Casimir bounds for a Heisenberg magnet on a graph of five sites and seven bonds

Site i has spin sᵢ and spin vector Sᵢ (ħ = 1). Enclose the lowest eigenvalue E₀ of
  (a) H = 2S₁·S₂ + 2S₁·S₃ + 2S₁·S₄ + 2S₂·S₅ + S₃·S₄ + 2S₃·S₅ + 2S₄·S₅, with all spins 1/2
  (b) H = 2S₁·S₂ + S₁·S₃ + 2S₁·S₄ + 2S₂·S₅ + S₃·S₄ + S₃·S₅ + 2S₄·S₅, with all spins 1/2
  (c) H = S₁·S₂ + S₁·S₃ + S₁·S₄ + S₂·S₅ + S₃·S₄ + S₃·S₅ + S₄·S₅, with all spins 3/2

(a) Giving each term its own lowest eigenvalue, E₀ ≥ −39/4. Larger blocks can do better, and the addition of angular momenta solves some of them.

If the spins of two groups of sites add up to p ≥ q, the scalar product of their spin vectors is at least −q(p + 1). Allowing stars (a site with some of its neighbours), write H as the sum of the left sides in
  (3/2)S₁·(S₂ + S₃ + S₄) ≥ −(3/2)·(1/2)·(5/2) = −15/8
  (1/2)S₂·(S₁ + S₅) ≥ −(1/2)·(1/2)·2 = −1/2
  (1/2)S₃·(S₁ + S₄ + S₅) ≥ −(1/2)·(1/2)·(5/2) = −5/8
  (1/2)S₄·(S₁ + S₃ + S₅) ≥ −5/8
  (3/2)S₅·(S₂ + S₃ + S₄) ≥ −15/8
The shared terms add up: 3/2 + 1/2 = 2 for S₁·S₂, S₁·S₃, S₁·S₄; 1/2 + 3/2 = 2 for S₂·S₅, S₃·S₅, S₄·S₅; 1/2 + 1/2 = 1 for S₃·S₄. So E₀ ≥ −11/2 = −5.5.

Over all pairs of a group with total spin S, Σ Sᵢ·Sⱼ = [S(S+1) − Σ sᵢ(sᵢ+1)]/2. Allowing fully connected groups, write H as the sum of the left sides in
  (3/2)S₁·(S₂ + S₃ + S₄) ≥ −15/8
  (1/2)S₂·(S₁ + S₅) ≥ −1/2
  (3/2)S₅·(S₂ + S₃ + S₄) ≥ −15/8
  (1/2)[S₁·S₃ + S₁·S₄ + S₃·S₄] ≥ (1/2)(3/4 − 3·(3/4))/2 = −3/8
  (1/2)[S₃·S₄ + S₃·S₅ + S₄·S₅] ≥ −3/8
Here 3/2 + 1/2 = 2 for S₁·S₂, S₁·S₃, S₁·S₄, S₃·S₅, S₄·S₅; 1/2 + 3/2 = 2 for S₂·S₅; 1/2 + 1/2 = 1 for S₃·S₄. So E₀ ≥ −5. Allowing bipartite blocks (two groups with every bond between them) gains nothing.

For an upper bound, take the state with
  S₂ + S₃ + S₄ (spin 3/2) and S₁ + S₅ (spin 1) coupled to spin 1/2 up, with scalar product −5/2 and ⟨S₁ᶻ⟩ = ⟨S₅ᶻ⟩ = −1/6, ⟨S₂ᶻ⟩ = ⟨S₃ᶻ⟩ = ⟨S₄ᶻ⟩ = 5/18
In a group of sites at its largest spin p, Sᵢ acts as sᵢ/p times the group's spin, and an inner bond gives sᵢsⱼ. The moments follow from a rule: if spins p and q are coupled to total spin S with Sᶻ = S, the first has the mean z component [S(S+1) + p(p+1) − q(q+1)]/(2S + 2). This gives ⟨H⟩ = 2·(−5/12) + 2·(−5/12) + 2·(−5/12) + 2·(−5/12) + 1/4 + 2·(−5/12) + 2·(−5/12) = −19/4 = −4.75.

Hence −5 ≤ E₀ ≤ −4.75, a gap of 5.3% of the trial energy's depth below the spectrum's mean (at 0). Numerically (uncertified) E₀ ≈ −4.7500, so the lower bound has all of the slack.

(b) Term by term, E₀ ≥ −33/4.

Allowing stars, write H as the sum of the left sides in
  S₁·(S₂ + S₃ + S₄) ≥ −(1/2)·(5/2) = −5/4
  S₂·(S₁ + S₅) ≥ −(1/2)·2 = −1
  S₄·(S₁ + S₃ + S₅) ≥ −5/4
  S₅·(S₂ + S₃ + S₄) ≥ −5/4
Here 1 + 1 = 2 for S₁·S₂, S₁·S₄, S₂·S₅, S₄·S₅. So E₀ ≥ −19/4 = −4.75.

Allowing fully connected groups, write H as the sum of the left sides in
  S₁·(S₂ + S₄) ≥ −1
  (1/2)S₁·(S₂ + S₃ + S₄) ≥ −5/8
  (1/2)S₂·(S₁ + S₅) ≥ −1/2
  S₅·(S₂ + S₄) ≥ −1
  (1/2)S₅·(S₂ + S₃ + S₄) ≥ −5/8
  (1/2)[S₁·S₃ + S₁·S₄ + S₃·S₄] ≥ −3/8
  (1/2)[S₃·S₄ + S₃·S₅ + S₄·S₅] ≥ −3/8
Here 1 + 1/2 + 1/2 = 2 for S₁·S₂, S₁·S₄, S₄·S₅; 1/2 + 1/2 = 1 for S₁·S₃, S₃·S₅, S₃·S₄; 1/2 + 1 + 1/2 = 2 for S₂·S₅. So E₀ ≥ −9/2 = −4.5. Allowing bipartite blocks gains nothing.

For an upper bound, take the state with
  S₁ + S₅ (spin 1) and S₂ + S₄ (spin 1) coupled to spin 0, with scalar product −2
  S₃ᶻ = 1/2
A bond between separate factors of the state gives ⟨Sᵢᶻ⟩⟨Sⱼᶻ⟩. This gives ⟨H⟩ = 2·(−1/2) + 2·(−1/2) + 2·(−1/2) + 2·(−1/2) = −4.

Hence −4.5 ≤ E₀ ≤ −4, a gap of 13% of the trial energy's depth below the spectrum's mean (at 0). Numerically E₀ ≈ −4.1008, so the lower bound has 80% of the slack.

(c) Term by term, E₀ ≥ −105/4.

Allowing stars, write H as the sum of the left sides in
  (1/2)S₁·(S₂ + S₃ + S₄) ≥ −(1/2)·(3/2)·(11/2) = −33/8
  (1/2)S₂·(S₁ + S₅) ≥ −(1/2)·(3/2)·4 = −3
  (1/2)S₃·(S₁ + S₄ + S₅) ≥ −33/8
  (1/2)S₄·(S₁ + S₃ + S₅) ≥ −33/8
  (1/2)S₅·(S₂ + S₃ + S₄) ≥ −33/8
Here 1/2 + 1/2 = 1 for S₁·S₂, S₁·S₃, S₁·S₄, S₂·S₅, S₃·S₄, S₃·S₅, S₄·S₅. So E₀ ≥ −39/2 = −19.5.

Allowing fully connected groups, write H as the sum of the left sides in
  (1/2)S₁·(S₂ + S₃ + S₄) ≥ −33/8
  (1/2)S₂·(S₁ + S₅) ≥ −3
  (1/2)S₅·(S₂ + S₃ + S₄) ≥ −33/8
  (1/2)[S₁·S₃ + S₁·S₄ + S₃·S₄] ≥ (1/2)(3/4 − 3·(15/4))/2 = −21/8
  (1/2)[S₃·S₄ + S₃·S₅ + S₄·S₅] ≥ −21/8
Here 1/2 + 1/2 = 1 for S₁·S₂, S₁·S₃, S₁·S₄, S₂·S₅, S₃·S₅, S₄·S₅, S₃·S₄. So E₀ ≥ −33/2 = −16.5. Allowing bipartite blocks gains nothing.

For an upper bound, take the state with
  S₁ + S₅ (spin 3) and S₂ + S₃ + S₄ (spin 9/2) coupled to spin 3/2 up, with scalar product −33/2 and ⟨S₁ᶻ⟩ = ⟨S₅ᶻ⟩ = −9/10, ⟨S₂ᶻ⟩ = ⟨S₃ᶻ⟩ = ⟨S₄ᶻ⟩ = 11/10
This gives ⟨H⟩ = −11/4 − 11/4 − 11/4 − 11/4 + 9/4 − 11/4 − 11/4 = −57/4 = −14.25.

Hence −16.5 ≤ E₀ ≤ −14.25, a gap of 16% of the trial energy's depth below the spectrum's mean (at 0). Numerically E₀ ≈ −14.2500, so the lower bound has all of the slack.